One electron on the bare nuclei of C₂H₄O₂ (SMILES O/C=C\O)

The 8 nuclei of C₂H₄O₂ are fixed by this idealized Z-matrix, in bohr and degrees:
O1
C2 O1 2.6
C3 C2 2.5 O1 122
O4 C3 2.6 C2 121 O1 0
H5 O1 1.85 C2 105 C3 0
H6 C2 2.05 O1 112 H5 180
H7 C3 2.05 C2 124 O1 180
H8 O4 1.85 C3 108 C2 180
One nonrelativistic electron in ℝ³ has H = −½Δ − Σ Zᵢ/rᵢ in atomic units. We enclose the deepest levels of this ion, C₂H₄O₂³¹⁺.

Bounds are rounded outwards (lower ones down, upper ones up). Percentages come from the printed numbers.

Near a nucleus Z, the other 7 attract by Φ + U₁ + U₂ + …, where the multipole Uₗ has the angular mean square (Mₗrˡ)²/(2l+1), so M₁ is the field. Its 1s level should be near e = −Z²/2 − Φ. Distances are shown rounded, but all sums use them unrounded.
O1: Φ = 6/2.6 + 6/4.46 + 8/5.22 + 1/1.85 + 1/3.87 + 1/6.36 + 1/7.03 ≈ 6.285, so e ≈ −38.285. The fields, 0.89 from C2, 0.30 from C3, 0.29 from O4, 0.29 from H5 and 3 more, combine to M₁ = 1.48; M₂ = 0.379 and M₃ = 0.180.
C2: Φ = 8/2.6 + 6/2.5 + 8/4.44 + 1/3.56 + 1/2.05 + 1/4.02 + 1/5.93 ≈ 8.465, so e ≈ −26.465. The fields, 1.2 from O1, 0.96 from C3, 0.41 from O4, 0.24 from H6 and 3 more, combine to M₁ = 1.24; M₂ = 0.602 and M₃ = 0.313.
C3: Φ = 8/4.46 + 6/2.5 + 8/2.6 + 1/4.42 + 1/4.06 + 1/2.05 + 1/3.63 ≈ 8.507, so e ≈ −26.507. The fields, 1.2 from O4, 0.96 from C2, 0.40 from O1, 0.24 from H7 and 3 more, combine to M₁ = 1.22; M₂ = 0.606 and M₃ = 0.313.
O4: Φ = 8/5.22 + 6/4.44 + 6/2.6 + 1/4.17 + 1/6.37 + 1/3.93 + 1/1.85 ≈ 6.384, so e ≈ −38.384. The fields, 0.89 from C3, 0.30 from C2, 0.29 from O1, 0.29 from H8 and 3 more, combine to M₁ = 1.32; M₂ = 0.418 and M₃ = 0.180.

Cutting space into disjoint balls and their exterior, with Neumann conditions, lowers every level. For a nucleus alone in a ball of radius d, the slopes of hydrogen's regular s and p solutions at Zd give floors, in units of Z²: O (d = 1) has its first two levels above −0.501×64 and −0.159×64; C (d = 0.9) has its first two levels above −0.504×36 and −0.183×36; H (d = 0.5) has no level under −3.056. In O4's ball the others attract by at most Σ Z/(distance − 1) ≈ 8/4.22 + 6/3.44 + 6/1.6 + 1/3.17 + 1/5.37 + 1/2.93 + 1/0.85, which rounds up to 9.5. The exterior's potential is harmonic, so it is lowest on some ball's surface. For each ball, here are that attraction, the floors under its first two levels, and the floor under the potential on its surface.
ball | others | first | second | surface
O1 | 9.3 | −41.4 | −19.5 | −17.3
C2 | 12.5 | −30.7 | −19.1 | −19.2
C3 | 12.6 | −30.8 | −19.2 | −19.3
O4 | 9.5 | −41.6 | −19.7 | −17.5
H5 (the worst H) | 12.2 | −15.3 | – | −14.2
So at most 4 levels lie under ρ = −19.7, set by O4's second level, and the ground energy is at least −41.6, against −512 for the united atom.

With that count, Temple's lower bound lies about σ²/(−19.7 − e) under the energy of a trial function with variance σ². A plain 1s has σ² ≈ M₁²/Z² + 9M₂²/2Z⁴ + 45M₃²/Z⁶. The factor 1 + Σ Uₗ(1/(lZ²) + r/((l+1)Z)), over l ≤ L, cancels those multipoles and gains about 9M₁²/4Z⁴ + 15M₂²/2Z⁶ + 525M₃²/8Z⁸.
O1: σ² ≈ 1.48²/64 + 0.379²/910 + 0.180²/5825 ≈ 0.034, and with every remainder bounded it is at most 0.035, costing 0.035/18.6 = 0.0019. Polarizing gains 0.0012 + 4.1×10⁻⁶ + 1.3×10⁻⁷, and leaves σ² ≤ 0.00022, 1.9×10⁻⁵, 1.3×10⁻⁵ for L = 1, 2, 3.
C2: σ² ≈ 1.24²/36 + 0.602²/288 + 0.313²/1037 ≈ 0.044, and with every remainder bounded it is at most 0.045, costing 0.045/6.77 = 0.0066. Polarizing gains 0.0027 + 5.8×10⁻⁵ + 3.8×10⁻⁶, and leaves σ² ≤ 0.0016, 0.00022, 8.2×10⁻⁵ for L = 1, 2, 3.
C3: σ² ≈ 1.22²/36 + 0.606²/288 + 0.313²/1037 ≈ 0.043, and with every remainder bounded it is at most 0.044, costing 0.044/6.81 = 0.0065. Polarizing gains 0.0026 + 5.9×10⁻⁵ + 3.8×10⁻⁶, and leaves σ² ≤ 0.0016, 0.00021, 7.7×10⁻⁵ for L = 1, 2, 3.
O4: σ² ≈ 1.32²/64 + 0.418²/910 + 0.180²/5825 ≈ 0.027, and with every remainder bounded it is at most 0.028, costing 0.028/18.7 = 0.0015. Polarizing gains 0.00096 + 5.0×10⁻⁶ + 1.3×10⁻⁷, and leaves σ² ≤ 0.00025, 1.5×10⁻⁵, 8.1×10⁻⁶ for L = 1, 2, 3.

Lehmann's method treats the 4 functions together: if (H−λ)(H−ρ) is negative on the span of m of them, m levels lie between λ and ρ. Terms between sites are bounded by Cauchy–Schwarz. This and Ritz's upper bounds take 0.4 s of interval arithmetic. The table has each level's enclosure without polarization, its widths before rounding as L grows, and the best enclosure.
level | near | L=0 | widths at L=1, 2, 3 | best | width/Φ
1 | O4 | [−38.3858, −38.3842] | 1×10⁻⁵, 8×10⁻⁷, 4×10⁻⁷ | [−38.3852474, −38.3852469] | 8×10⁻⁶%
2 | O1 | [−38.2866, −38.2847] | 1×10⁻⁵, 9×10⁻⁷, 6×10⁻⁷ | [−38.2859364, −38.2859357] | 1×10⁻⁵%
3 | C3 | [−26.5131, −26.5066] | 0.0003, 9×10⁻⁵, 7×10⁻⁵ | [−26.50935, −26.50927] | 0.0009%
4 | C2 | [−26.4718, −26.4650] | 0.0003, 9×10⁻⁵, 7×10⁻⁵ | [−26.46791, −26.46783] | 0.0009%

The O levels spread over at least 0.0993, from O4 up to O1. The C levels spread over at least 0.0413, from C3 up to C2. To more digits C2's e is in [−26.4651433, −26.4651432], so level 4 lies between 0.00268 and 0.00277 below it. The balls' −41.6 was 8.4% too low.